Which orbitals give the best lower bound from a few operators: two C–C σ bonds and one lone pair of tert-butyl chloride

tert-butyl chloride (C₄H₉Cl, SMILES CC(C)(C)Cl, with its heavy atoms numbered from the left). Bond lengths in Å: C2–C3, C2–C4 1.52. We keep 6 electrons in 5 localized RHF/6-31G orbitals, and freeze the other 44. Filled in the mean field: 1 = σ(C2–C3), 2 = σ(C2–C4), 3 = p(Cl). Empty: 4 = σ*(C2–C3), 5 = σ*(C2–C4).

Let a_p and b_p remove an up and a down electron from orbital p, and E_pq = a_p†a_q + b_p†b_q. Then H = Σ h_pq E_pq + ½ Σ (pq|rs) (E_pq E_rs − δ_qr E_ps) is defined by these rounded integrals, with h_pq = h_qp and (pq|rs) = (qp|rs) = (rs|pq). Any others are set to zero. That can drop small repulsion integrals. With that and the rounding, this H is only a model of the active space. Energies are in millihartree.
h11 = −2703, h22 = −2708, h33 = −1905, h44 = −1761, h55 = −1765, h12 = −144, h13 = −2, h14 = −250, h15 = −37, h23 = −38, h24 = −37, h25 = −248, h35 = −19, h45 = −17
(11|11) = 692, (11|22) = 405, (11|33) = 233, (11|44) = 629, (11|55) = 408, (22|22) = 692, (22|33) = 236, (22|44) = 408, (22|55) = 629, (33|33) = 524, (33|44) = 229, (33|55) = 232, (44|44) = 620, (44|55) = 413, (55|55) = 620
(12|12) = 16, (14|14) = 154, (15|15) = 18, (24|24) = 18, (25|25) = 154, (35|35) = 2, (45|45) = 22
(11|12) = 18, (11|14) = 15, (11|23) = 2, (11|24) = 27, (11|25) = 98, (11|35) = 7, (11|45) = 9, (22|12) = 18, (22|14) = 98, (22|15) = 27, (22|23) = −7, (22|25) = 15, (22|35) = 13, (22|45) = 9, (33|12) = −2, (33|14) = 27, (33|15) = −4, (33|23) = 5, (33|24) = −4, (33|25) = 26, (33|35) = −14, (33|45) = −7, (44|12) = 12, (44|14) = 8, (44|23) = 2, (44|24) = 19, (44|25) = 103, (44|35) = 6, (44|45) = 3, (55|12) = 12, (55|14) = 103, (55|15) = 19, (55|23) = −6, (55|25) = 8, (55|35) = 13, (55|45) = 3
(12|14) = 9, (12|15) = 15, (12|24) = 15, (12|25) = 9, (12|45) = 16, (14|15) = 4, (14|24) = −4, (14|25) = 46, (14|45) = −7, (15|24) = 14, (15|25) = −4, (15|45) = 18, (23|25) = 5, (24|25) = 4, (24|45) = 18, (25|35) = −4, (25|45) = −7

E₀ is the lowest energy of this finite-basis H for 6 electrons with total spin 0. ⟨H⟩ is linear in the moments γ_pq = ⟨E_pq⟩ and Γ(pq|rs) = ⟨E_pq E_rs⟩ − δ_qr γ_ps, the spin-free one- and two-electron reduced density matrices (RDMs). As H is real, we can take the state to be real, with γ_pq = γ_qp and Γ(pq|rs) = Γ(rs|pq) = Γ(qp|sr). Minimizing ⟨H⟩ over all values of the moments that meet a chosen set of necessary conditions is a semidefinite program, and gives a lower bound (the variational 2-RDM method, or bootstrap).

Our operators are the excitations E_pq, the triplet excitations M_pq = √6 b_p†a_q, the singlet pairs S_pq = b_q a_p + b_p a_q, the triplet pairs T_pq = √6 a_q a_p, the hole pairs S† and T†, and c_p = √2 a_p and c†. The square roots only clear fractions. Averaging a state over all directions of its spin leaves γ and Γ unchanged, so we always do so, for trial states too. Then γ and Γ determine the averages of our operators' products. Normal ordering gives
⟨E_pq†E_rs⟩ = δ_pr γ_qs + Γ(qp|rs)
⟨M_pq†M_rs⟩ = 3δ_pr γ_qs − Γ(qp|rs) − 2Γ(qs|rp)
⟨S_pq†S_rs⟩ = Γ(pr|qs) + Γ(ps|qr)
For holes, add 2δ_pq w_rs + 2δ_rs w_pq − δ_ps w_rq − δ_rq w_ps to each Γ(pq|rs), where w = δ − γ.

The N-representability conditions that we impose are:
- Sum rules, two for the number of electrons and one for the total spin: Σ γ_pp = 6, Σ_r Γ(pq|rr) = 5γ_pq and Σ_r Γ(pr|rq) = −γ_pq.
- Box bounds: 0 ≤ γ_pp ≤ 2, 0 ≤ Γ(pp|qq) ≤ 4, and any other γ is within ±1 and Γ within ±2.
- ⟨A†A⟩ ≥ 0 for each single operator A above.
- The square O†O has ⟨O†O⟩ ≥ 0 for every real combination O of the operators in a chosen basis, so that their moment matrix ⟨A†B⟩ is positive semidefinite. It has a block for each type of operator, and the constant 1 counts as type E. Complete blocks give the P (S, T), Q (S†, T†) and G (E, M) conditions.

This H is small enough to diagonalize, so we do that first. To make a trial state, we take the main kets of the exact lowest state, and optimize and round their amplitudes. This trial state, which we don't normalize, gives an upper bound. In its kets, pq creates the singlet pair a_p†b_q† + a_q†b_p†, and pp creates a_p†b_p†.
ψ = 500|11 22 33⟩ − 42|11 33 55⟩ − 42|22 33 44⟩ + 5|12 33 45⟩ − 5|14 25 33⟩ − 4|11 33 44⟩ − 4|22 33 55⟩ + 4|33 44 55⟩ − 3|12 33 44⟩ − 3|12 33 55⟩
Its energy is U ≈ −9289.229, and its correlation energy, counted from its first ket, is 29. The orbitals hold 1.98, 1.98, 2.00, 0.02 and 0.02 electrons. By the gap we mean U minus the lower bound, and by a gain or loss a rise or fall of the lower bound. We also solve with complete blocks beforehand, and use that bound and E₀ to judge our progress and decide when to stop.

We start with an empty basis. The bound is then −14301.

A complete block is the same condition in any orbitals, but a few operators are not, and nor are the box bounds. We add up to 25 operators in these orbitals, and then start again in delocalized orbitals that span the same space. To set that budget, we made a first run in each set of orbitals, not shown here. Each could go past 12 operators while its gap was still large, but had to stop once it had 24 or more. They added 25 and 25 respectively, and both were cut off with their gaps still large. We took the smallest number, but at least 12. At each step we look for single operators or small groups that would rule out the current minimizer, and shortlist them, mainly by cheap estimates that use ψ. We try each candidate by solving again, and keep the one that raises the bound most per operator. Those that we show or work through are picked afterwards: the winner, and a sample that favours large gains and violations. Choices are made before rounding, and ties or very near ties are broken arbitrarily. Gains, losses and computed bounds follow from the rounded gaps, so a very small gain or loss shows as zero. Moments, matrix entries, weights and other diagnostics are each rounded from unrounded values, so they can disagree in the last digits, or show as zero when small. Numbers are computed in floating point unless they are called proved. Proved bounds are rounded outwards, and the windows between them come from the printed numbers, as do percentages. By the minimizer we mean the optimal moments, taken near their analytic centre if they aren't unique.

The dual solution is a certificate: it writes ⟨H⟩ as the bound plus nonnegative terms, such as weighted squares. A term's slack is its value in ψ, so the slacks add up to the gap and show where the bound, or ψ, falls short. In a tight certificate, an operator's square can therefore have a large weight only if the operator nearly annihilates ψ. A certificate's split into squares isn't unique, so squares that we quote in different places can come from different splits.

Step 1. The gap is 5012. We try 22 candidates, and show 7.
Terms with most slack, taking at most one from each block: 154(2 + Γ(14|14)) has 282; 154(2 + Γ(25|25)) has 282; 107(2 + Γ(25|44)) has 214.
The off-diagonal moments that lower the minimizer's energy most, relative to ψ, are Γ(14|55) = −2 (0.00 in ψ; coefficient 206 in ⟨H⟩, counting every term with this moment), Γ(25|44) = −2 (0.00 in ψ; coefficient 206 in ⟨H⟩) and Γ(11|25) = −2 (0.00 in ψ; coefficient 196 in ⟨H⟩).
Gains from some candidates: M12 and M15 → 401; M14, M25 and M44 → 453; M14 and M55 → 190; M21 and M24 → 397; M32 and M33 → 34; M33 and M35 → 110; S12† and S15† → 258.
A larger group can help where its members can't. So when progress is slow, we may also add many of a block's operators at once, and repeatedly drop those that the certificate needs least. Of the groups along the way that are small enough for one step (never over 14) and keep over 15% of the gain that the pruning starts with, we take the one that gains most per operator. Blocks that are hardly violated or lack fewer than four operators are left out. A dash means that the operators added gain too little to be worth pruning, or that pruning left no such group.
block | lowest eigenvalue if complete | missing operators | gain from all | group left by pruning | its gain | per operator
E | −17 | 26 | 4983 | E11, E14, E22, E25, E41, E44, E52, E55 | 2529 | 316
M | −32 | 25 | 4980 | M12, M14, M15, M21, M24, M25, M41, M45, M51, M52, M54 | 3820 | 347
S | −18 | 15 | 3666 | S11, S12, S15, S22, S24, S25, S44, S45, S55 | 2939 | 327
S† | −16 | 15 | 3879 | S11†, S14†, S22†, S25†, S44†, S55† | 2070 | 345
T | −5.1 | 10 | 282 | – | – | –
T† | −5.2 | 10 | 465 | – | – | –
c | −0.79 | 5 | 168 | – | – | –
c† | −2.1 | 5 | 367 | – | – | –
We keep M12, M14, M15, M21, M24, M25, M41, M45, M51, M52 and M54.

Step 2. The gap is 1192. We try 22 candidates, and show 10.
(a) The minimizer has Γ(33|35) = 2 (0.00 in ψ; coefficient −28 in ⟨H⟩) and γ35 = −1 (0.00 in ψ; coefficient −38 in ⟨H⟩). For A = S33† and B = S35†,
⟨A†A⟩ = 4 − 4γ33 + 2Γ(33|33) = 0
⟨A†B⟩ = −2γ35 + 2Γ(33|35) = 6, ⟨B†B⟩ = 2 − γ33 − γ55 + Γ(33|55) + Γ(35|53) = 0
So O = A − B has ⟨O†O⟩ = −12, against 0 in ψ.
Adding S33† and S35† would constrain Γ(33|35) and γ35, whose box-bound terms have slack 80 + 22 = 102. They gain 110.
(b) The minimizer has Γ(22|25) = −2 (0.00 in ψ; coefficient 30 in ⟨H⟩), γ22 = 1.95, γ25 = −0.14, γ55 = 0.05, Γ(22|22) = 1.95, Γ(22|55) = 0 and Γ(25|52) = 0. For O = M22 − M25,
⟨O†O⟩ = [3γ22 − 3Γ(22|22)] + [3γ55 − 2Γ(22|55) − Γ(25|52)] − 2[3γ25 − 3Γ(22|25)] = 0.00 + 0.15 − 11.16 = −11.01, against less than 0.1 in ψ.
Adding M22 would constrain γ12, Γ(22|25), Γ(22|45) and Γ(12|24), whose box-bound terms have slack 93 + 28 + 13 + 2 = 136. It gains 159.
(c) The minimizer has Γ(11|14) = −2 (0.00 in ψ; coefficient 30 in ⟨H⟩), γ11 = 1.96, γ14 = −0.01, γ44 = 0.05, Γ(11|11) = 1.95, Γ(11|44) = 0.01 and Γ(14|41) = 0.00. For O = M11 − M14,
⟨O†O⟩ = [3γ11 − 3Γ(11|11)] + [3γ44 − 2Γ(11|44) − Γ(14|41)] − 2[3γ14 − 3Γ(11|14)] = 0.03 + 0.13 − 11.94 = −11.78, against less than 0.1 in ψ.
Adding M11 would constrain γ12, Γ(11|14), Γ(11|45) and Γ(12|51), whose box-bound terms have slack 93 + 28 + 13 + 2 = 136. It gains 164.
Gains from other candidates: E31 and E34 → 77; M22 and M32 → 272; M23 → 39; M32 → 69; M33 → 102; M44 → 146; M55 → 135.
We keep M11, which flips the spin in σ(C2–C3). The new certificate has M11 in the square of M12 − M21 − 0.49 M11 − 0.33 M15 + …, with weight 35, and its cross terms with M11 supply −102 of the coefficient −288 of γ12 in ⟨H⟩.

Step 3. The gap is 1028. We try 22 candidates, and show 10.
Terms with most slack: 41(2 − Γ(12|33)) has 82; 40(2 − Γ(33|35)) has 80.
(a) The minimizer has Γ(34|53) = 2 (0.00 in ψ; coefficient 0 in ⟨H⟩), Γ(33|45) = 2 (0.00 in ψ; coefficient −14 in ⟨H⟩), γ33 = 2, γ44 = 0.04, Γ(33|33) = 2, Γ(44|55) = 0.08 and Γ(45|54) = −0.04. For O = M33 + M54,
⟨O†O⟩ = [3γ33 − 3Γ(33|33)] + [3γ44 − 2Γ(44|55) − Γ(45|54)] − 2[Γ(33|45) + 2Γ(34|53)] = 0.00 + 0.00 − 12.00 = −12.00, against less than 0.1 in ψ.
Adding M33 would constrain Γ(12|33), Γ(13|34), Γ(23|35), Γ(15|33) and 5 more, whose box-bound terms have slack 82 + 79 + 72 + 52 + 61 = 346. It gains 123.
(b) The minimizer has Γ(33|35) = 2 (0.00 in ψ; coefficient −28 in ⟨H⟩), γ35 = −1 (0.00 in ψ; coefficient −38 in ⟨H⟩), γ55 = 0.05, Γ(33|55) = 0.10 and Γ(35|53) = −0.05. For O = S33† − S35†,
⟨O†O⟩ = [4 − 4γ33 + 2Γ(33|33)] + [2 − γ33 − γ55 + Γ(33|55) + Γ(35|53)] − 2[2Γ(33|35) − 2γ35] = 0.00 + 0.00 − 12.00 = −12.00, against 0 in ψ.
Adding S33† and S35† would constrain Γ(33|35) and γ35, whose box-bound terms have slack 80 + 22 = 102. They gain 110.
(c) The minimizer has Γ(24|44) = −2 (0.00 in ψ; coefficient 38 in ⟨H⟩), Γ(22|44) = 0.01, Γ(24|42) = 0 and Γ(44|44) = 0.04. For O = M24 − M44,
⟨O†O⟩ = [3γ44 − 2Γ(22|44) − Γ(24|42)] + [3γ44 − 3Γ(44|44)] + 6Γ(24|44) = 0.10 + 0.00 − 12.00 = −11.90, against less than 0.1 in ψ.
Adding M44 would constrain Γ(24|44), Γ(14|45) and Γ(24|45), whose box-bound terms have slack 76 + 10 + 10 = 96. It gains 156.
Gains from other candidates: E31 and E34 → 76; M32 → 70; M33, M35 and M55 → 453; M34 → 0; M35 → 63; M55 → 152; S24 and S44 → 75.
We keep M44, which flips the spin in σ*(C2–C3). The new certificate has M44 in the square of M44 + 0.23 M25 + 0.17 M21 − 0.09 M24 + …, with weight 70, and its cross terms with M44 supply all of the coefficient 38 of Γ(24|44) in ⟨H⟩.

Step 4. The gap is 872. We try 22 candidates, and show 12.
(a) The minimizer has Γ(45|55) = −2.00 (0.00 in ψ; coefficient 6 in ⟨H⟩), γ44 = 0.05, γ45 = 0.00, γ55 = 0.05, Γ(44|55) = 0.08, Γ(45|54) = −0.05 and Γ(55|55) = 0.03. For O = M54 − M55,
⟨O†O⟩ = [3γ44 − 2Γ(44|55) − Γ(45|54)] + [3γ55 − 3Γ(55|55)] − 2[3γ45 − 3Γ(45|55)] = 0.04 + 0.06 − 12.00 = −11.90, against less than 0.1 in ψ.
Adding M55 would constrain Γ(15|55), Γ(25|54), Γ(25|55) and Γ(15|52), whose box-bound terms have slack 40 + 28 + 28 + 4 = 100. It gains 152.
(b) The minimizer has Γ(23|33) = −2 (0.00 in ψ; coefficient 10 in ⟨H⟩) and Γ(33|35) = 2 (0.00 in ψ; coefficient −28 in ⟨H⟩). For A = M32, B = M33, C = M35 and D = M55,
⟨A†A⟩ = 3γ22 − 2Γ(22|33) − Γ(23|32) = 0
⟨A†B⟩ = 3γ23 − 3Γ(23|33) = 9, ⟨B†B⟩ = 3γ33 − 3Γ(33|33) = 0
⟨A†C⟩ = 3γ25 − Γ(23|35) − 2Γ(25|33) = 5.95, ⟨B†C⟩ = 3γ35 − 3Γ(33|35) = −9, ⟨C†C⟩ = 3γ55 − 2Γ(33|55) − Γ(35|53) = 0
⟨A†D⟩ = −Γ(23|55) − 2Γ(25|53) = −6, ⟨B†D⟩ = −Γ(33|55) − 2Γ(35|53) = 0, ⟨C†D⟩ = −3Γ(35|55) = 6, ⟨D†D⟩ = 3γ55 − 3Γ(55|55) = 0.06
So O = A − B − C + 0.6D has ⟨O†O⟩ = −62, against less than 0.1 in ψ.
Adding M32, M33, M35 and M55 would constrain Γ(13|34), Γ(33|35), Γ(12|33), γ23 and 20 more, whose box-bound terms have slack 80 + 80 + 80 + 56 + 450 = 746. They gain 721.
(c) The minimizer has Γ(13|34) = −2 (0.00 in ψ; coefficient 0 in ⟨H⟩), γ11 = 1.95, γ14 = 0.01, Γ(13|31) = −1.95 and Γ(34|43) = −0.05. For O = E31 + E34,
⟨O†O⟩ = [γ11 + Γ(13|31)] + [γ44 + Γ(34|43)] + 2[γ14 + Γ(13|34)] = 0.00 + 0.00 − 3.98 = −3.98, against 0 in ψ.
Adding E31 and E34 would constrain Γ(13|34), whose box-bound term has slack 80. They gain 78.
Gains from other candidates: E22, E23 and E33 → 60; E52, E53 and E55 → 79; M31 → 2; M33 → 147; M43 → 1; M53 → 26; S33† and S35† → 110; T13† and T34† → 78; c2† and c3† → 56.
We keep M32, M33, M35 and M55.

In tables, O combines the new operators, and perhaps some already in the basis, so that its square has a negative average at the minimizer.

Step 5. The gap is 151.3. We try 22 candidates, and show 7.
Terms with most slack: 50(1 − γ23) has 50; 18(2 + Γ(24|24)) has 36.
Off the diagonal, the energy is lowered most by γ23 = 1 (0.00 in ψ; coefficient −76 in ⟨H⟩), Γ(14|25) = −0.61 (−0.06 in ψ; coefficient 92 in ⟨H⟩), γ35 = 0.98 (0.00 in ψ; coefficient −38 in ⟨H⟩) and Γ(24|24) = −2 (−0.02 in ψ; coefficient 18 in ⟨H⟩).
add | O | ⟨O†O⟩ | in ψ | gain
M23 | M23 + M33 | −5.9 | 0.05 | 64.1
M31 | M11 + M31 | −6.9 | <0.01 | 31.9
M42 | M24 − 0.6 M42 | −5.0 | 2.1 | 46.0
M53 | M35 − 0.6 M53 | −5.1 | 2.1 | 18.3
S25†, S35† | S25† + S35† | −2.0 | <0.01 | 49.3
T25†, T35† | T25† + T35† | −6.0 | <0.01 | 49.6
c2†, c3† | c2† + c3† | −2.0 | 0.02 | 49.5
We keep M23, which moves an electron from p(Cl) to σ(C2–C4) and flips its spin. Since M23 puts an electron into the nearly full σ(C2–C4), it nearly annihilates ψ, and its square averages to only 0.046 there. The new certificate has M23 in the square of M33 + 0.89 M11 + 0.82 M55 − 0.36 M25 + 0.12 M23 + …, with weight 71, and its cross terms with M23 supply −18 of the coefficient −38 of γ35 in ⟨H⟩.

Steps 6 to 9, showing only what we keep:
step | gap | add | O | ⟨O†O⟩ | in ψ | gain
6 | 87.2 | M42 | M24 − 0.6 M42 | −5.0 | 2.1 | 46.0
7 | 41.2 | M31 | M31 − 0.4 M51 | −1.5 | 0.95 | 4.6
8 | 36.6 | M53 | M35 − 0.6 M53 | −5.1 | 2.1 | 4.2
9 | 32.4 | E14, E25, E41, E52 | E14 + E25 + 0.4 E41 + 0.4 E52 | −0.58 | 0.33 | 19.0

With 25 operators added, the bound is −9302.63 and the gap is 13.40.

The sum-of-squares certificate for the conditions that we chose, rounded to rational numbers and verified in exact arithmetic, proves E₀ ≥ −9302.63. These are some of its main squares:
weight | operator | slack
181 | M25 − 0.17 M14 − 0.17 M33 − 0.11 M52 + … | 1.6
174 | M14 − 0.13 M33 − 0.12 M41 − 0.11 M12 + … | 1.9
114 | E14 + 0.91 E25 + 0.15 E41 + 0.14 E52 | 0.6
To see why M25 and M52 go together, note that M25|11 33 55⟩ = −M52|11 22 33⟩. These kets have amplitudes −42 and 500 in ψ, so they cancel in M25 − 0.084 M52. Its square averages to 0.00081 in ψ, against 0.043 for M25 alone.
Note that M14|22 33 44⟩ = −M41|11 22 33⟩. These kets have amplitudes −42 and 500 in ψ, so they cancel in M14 − 0.084 M41. Its square averages to 0.00081 in ψ, against 0.043 for M14 alone.
Note that E14|22 33 44⟩ = E41|11 22 33⟩. These kets have amplitudes −42 and 500 in ψ, so they cancel in E14 + 0.084 E41. Its square averages to 0.0019 in ψ, against 0.016 for E14 alone.

With the trial state, we have proved −9302.63 ≤ E₀ ≤ −9289.22, a window of 13.41, or 46% of ψ's correlation energy. Our earlier diagonalization gave E₀ ≈ −9289.34, so the lower bound is off by 13.29 and the upper by 0.12.

Now take delocalized orbitals. In terms of the first set of orbitals χ, they are:
1 = σ(C2–C3) + σ(C2–C4) ≈ 0.70χ1 + 0.71χ2 + 0.06χ3
2 = σ(C2–C3) − σ(C2–C4) ≈ 0.71χ1 − 0.69χ2 − 0.13χ3
3 = p(Cl) ≈ −0.13χ2 + 0.99χ3
4 = σ*(C2–C3) + σ*(C2–C4) ≈ 0.69χ4 + 0.72χ5
5 = σ*(C2–C3) − σ*(C2–C4) ≈ 0.72χ4 − 0.69χ5
The integrals are rounded afresh, so E₀ may change a little:
h11 = −2850, h22 = −2557, h33 = −1909, h44 = −1780, h55 = −1746, h12 = −2, h13 = 30, h14 = −286, h15 = −5, h23 = −58, h24 = 1, h25 = −212, h34 = 4, h35 = −13, h45 = 2
(11|11) = 598, (11|22) = 526, (11|33) = 241, (11|44) = 553, (11|55) = 505, (22|22) = 519, (22|33) = 248, (22|44) = 494, (22|55) = 509, (33|33) = 511, (33|44) = 231, (33|55) = 244, (44|44) = 544, (44|55) = 495, (55|55) = 533
(12|12) = 140, (13|13) = 7, (14|14) = 115, (15|15) = 48, (23|23) = 12, (24|24) = 63, (25|25) = 113, (34|34) = 3, (35|35) = 3, (45|45) = 104
(11|12) = 2, (11|13) = −24, (11|14) = 94, (11|23) = 40, (11|25) = 37, (11|35) = −2, (22|12) = 7, (22|13) = −18, (22|14) = 47, (22|23) = 36, (22|24) = −3, (22|25) = 49, (22|34) = 3, (22|45) = 4, (33|12) = −8, (33|13) = 19, (33|14) = 21, (33|15) = 2, (33|23) = −37, (33|24) = 3, (33|25) = 29, (33|34) = −11, (33|35) = 13, (33|45) = −4, (44|13) = −23, (44|14) = 76, (44|15) = 2, (44|23) = 37, (44|24) = 2, (44|25) = 23, (44|34) = 3, (44|35) = −4, (44|45) = −3, (55|12) = 6, (55|13) = −17, (55|14) = 54, (55|23) = 35, (55|24) = −4, (55|25) = 72, (55|34) = 3, (55|35) = 2, (55|45) = 3
(12|13) = 20, (12|15) = −28, (12|23) = −10, (12|24) = −53, (12|25) = −2, (12|34) = −9, (12|35) = 4, (12|45) = 109, (13|14) = −3, (13|15) = −5, (13|23) = −7, (13|24) = −9, (13|34) = −2, (13|35) = 2, (13|45) = 17, (14|23) = 2, (14|25) = 83, (14|34) = −8, (14|35) = 12, (15|23) = 3, (15|24) = 51, (15|25) = 3, (15|34) = 8, (15|35) = −4, (15|45) = −37, (23|24) = 5, (23|34) = 3, (23|35) = −3, (23|45) = −9, (24|34) = 10, (24|35) = −5, (24|45) = −57, (25|34) = −6, (25|35) = 15, (25|45) = −3, (34|35) = −2, (34|45) = −10, (35|45) = 4

As before, we first diagonalize H, solve with complete blocks, and make a trial state:
ψ = 500|11 22 33⟩ − 33|11 33 55⟩ − 28|22 33 44⟩ − 19|11 33 44⟩ + 16|12 33 45⟩ − 11|22 33 55⟩ + 5|11 23 55⟩ − 5|14 25 33⟩ + 4|33 44 55⟩ + 3|11 23 44⟩ + 3|13 22 45⟩ − 2|11 23 45⟩ − 2|13 22 44⟩
Its energy is U ≈ −9291.039, and its correlation energy, counted from its first ket, is 29. The orbitals hold 1.99, 1.98, 2.00, 0.02 and 0.02 electrons, each rounded separately.

With the same starting basis, the bound is −17172.

Step 1. The gap is 7881. We try 22 candidates, and show 4.
Off the diagonal, the energy is lowered most by Γ(12|45) = −2 (−0.01 in ψ; coefficient 218 in ⟨H⟩), Γ(12|54) = −2 (−0.02 in ψ; coefficient 218 in ⟨H⟩), Γ(11|14) = −2 (0.00 in ψ; coefficient 188 in ⟨H⟩) and Γ(14|52) = −2 (0.01 in ψ; coefficient 166 in ⟨H⟩).
Gains from some candidates: M14 and M25 → 654; M32, M33 and M45 → 486; S15 and S24 → 664; S15† and S24† → 664.
We again try pruning whole blocks.
block | lowest eigenvalue if complete | missing operators | gain from all | group left by pruning | its gain | per operator
E | −30 | 26 | 7844 | E12, E14, E15, E21, E24, E25, E41, E42, E45, E52, E54 | 4575 | 416
M | −52 | 25 | 7820 | M12, M15, M24, M45, M51 | 2386 | 477
S | −25 | 15 | 5860 | S11, S14, S15, S22, S24, S25, S44, S55 | 3445 | 431
S† | −22 | 15 | 6309 | S11†, S12†, S13†, S14†, S15†, S22†, S23†, S24†, S25†, S33†, S34†, S44†, S45†, S55† | 6000 | 429
T | −6.6 | 10 | 379 | – | – | –
T† | −7.5 | 10 | 481 | – | – | –
c | −0.65 | 5 | 45 | – | – | –
c† | −1.4 | 5 | 274 | – | – | –
We keep M12, M15, M24, M45 and M51.

Step 2, showing only what we keep:
step | gap | add | O | ⟨O†O⟩ | in ψ | gain
2 | 5495 | M21 | M21 + M24 | −13 | 0.1 | 475

Step 3. The gap is 5020. We try 26 candidates, and show 10.
Off the diagonal, the energy is lowered most by Γ(12|54) = −2 (−0.02 in ψ; coefficient 218 in ⟨H⟩), Γ(11|14) = −2 (0.00 in ψ; coefficient 188 in ⟨H⟩) and Γ(25|55) = −2 (0.00 in ψ; coefficient 144 in ⟨H⟩).
add | O | ⟨O†O⟩ | in ψ | gain
M25 | M12 + M25 | −12 | 0.1 | 84
M31 | M12 − M31 | −12 | <0.1 | 266
M32, M33 | M32 + M33 + 0.8 M12 | −37 | <0.1 | 684
M33 | M12 + M33 | −12 | <0.1 | 100
M41 | M45 − 0.6 M41 | −5.1 | 2.2 | 7
M42 | M45 + 0.6 M42 | −5.0 | 2.2 | 411
M44 | M44 + M45 | −14 | <0.1 | 35
M54 | M45 − M54 | −12 | 0.1 | 422
S24, S45 | S24 − S45 | −8.0 | 0.02 | 267
S23†, S33† | S23† − S33† | −12 | <0.1 | 438
We keep M54. Since M54 takes an electron from the nearly empty orbital 4, it nearly annihilates ψ, and its square averages to only 0.028 there. The new certificate has M54 in the square of M54 − 0.38 M21 + 0.29 M15 − 0.2 M45 + …, with weight 88, and its cross terms with M54 supply all of the coefficient 104 of Γ(45|45) in ⟨H⟩.

Step 4. The gap is 4598. We try 24 candidates, and show 10.
Terms with most slack: 146(2 − Γ(23|33)) has 292; 135(2 + Γ(12|54)) has 268.
add | O | ⟨O†O⟩ | in ψ | gain
M13 | M13 − M45 | −12 | 0.1 | 316
M13, M22, M33 | M13 + M24 + 0.8 M22 − 0.8 M33 | −51 | 0.1 | 640
M13, M33 | M13 − M33 − M45 | −36 | 0.1 | 587
M31 | M12 − M31 | −12 | <0.1 | 337
M33 | M12 + M33 | −12 | <0.1 | 99
M33, M34 | M33 + M34 + 0.9 M12 | −38 | <0.1 | 491
M34 | M12 + M34 | −12 | <0.1 | 334
M41 | M45 − 0.7 M41 | −5.8 | 2.9 | 6
M44 | M44 + M45 | −14 | <0.1 | 35
S13†, S23†, S33† | S33† + 0.9 S13† − 0.9 S23† | −28 | <0.1 | 760
We keep M31.

Step 5. The gap is 4261. We try 24 candidates, and show 10.
add | O | ⟨O†O⟩ | in ψ | gain
M11 | M11 − M45 | −7.1 | 0.05 | 19
M13 | M13 − M31 | −12 | <0.1 | 167
M25 | M12 + M25 | −12 | 0.1 | 102
M33 | M31 − M33 | −18 | <0.1 | 358
M34 | M12 + M34 | −12 | <0.1 | 547
M44 | M44 + M45 | −14 | <0.1 | 38
M52 | M52 + 0.9 M54 + 0.8 M12 | −16 | 6.0 | 62
M53 | M15 − M31 + M53 | −18 | 6.0 | 88
S13†, S23†, S33† | S33† + 0.9 S13† − 0.9 S23† | −28 | <0.1 | 725
T15†, T24† | T15† + T24† | −5.9 | <0.01 | 263
We keep M34.

Steps 6 to 20, showing only what we keep:
step | gap | add | O | ⟨O†O⟩ | in ψ | gain
6 | 3714 | M33 | M31 − M33 | −18 | <0.1 | 414
7 | 3300 | M32 | M32 + M33 | −16 | <0.1 | 544
8 | 2756 | M14 | M14 + M31 | −12 | <0.1 | 295
9 | 2461 | M25 | M25 + 0.8 M12 + 0.6 M34 | −14 | <0.1 | 418
10 | 2043 | M41 | M41 + 0.9 M31 + 0.9 M34 | −17 | 5.9 | 310
11 | 1733 | M44 | M44 + 0.9 M34 | −10 | <0.1 | 279
12 | 1454 | M11 | M11 + 0.9 M21 | −7.5 | 0.05 | 280
13 | 1174 | M35 | M35 − M54 | −12 | <0.1 | 273
14 | 901 | M52 | M32 − M35 + M52 | −18 | 5.8 | 308
15 | 593 | M42 | M24 + M34 − M42 | −18 | 5.4 | 211
16 | 382 | M22 | M22 + M25 | −12 | 0.1 | 186
17 | 196.1 | M23 | M23 + M31 | −12 | 0.1 | 81.3
18 | 114.8 | M13 | M13 − M31 | −12 | <0.1 | 31.3
19 | 83.5 | M43 | M35 + 0.6 M43 | −5.1 | 2.1 | 15.6
20 | 67.9 | E12, E54 | E12 + E54 | −0.26 | 0.021 | 22.0

With 25 operators added, the bound is −9336.9 and the gap is 45.9.

The sum-of-squares certificate for the conditions that we chose, rounded to rational numbers and verified in exact arithmetic, proves E₀ ≥ −9337.0. These are some of its main squares:
weight | operator | slack
206 | M22 + 0.57 M11 + 0.52 M33 + 0.29 M44 + … | 3.2
171 | M25 − 0.28 M14 + 0.25 M44 + 0.13 M11 + … | 3.1
150 | M14 − 0.43 M11 − 0.33 M44 − 0.29 M33 + … | 6.6
The sum M11 + M22 is √6 times the spin-lowering operator of orbital 1 and orbital 2 together, whose spins largely cancel: its square averages to 0.0039 in ψ, against 0.018 for M22 alone.

With the trial state, we have proved −9337.0 ≤ E₀ ≤ −9291.0, a window of 46.0, or 1.6 times ψ's correlation energy. Our earlier diagonalization gave E₀ ≈ −9291.2, so the lower bound is off by 45.8 and the upper by 0.2.

Each set of orbitals has its own trial state, and complete blocks would leave them gaps of 0.936 and 0.926. So to compare them, we give how far each gap is above that:
operators added, at most | localized orbitals | delocalized orbitals
0 | 5011 | 7880
5 | 5011 | 5494
10 | 5011 | 3299
15 | 871 | 1453
20 | 35.7 | 195.2
25 | 12.46 | 45.0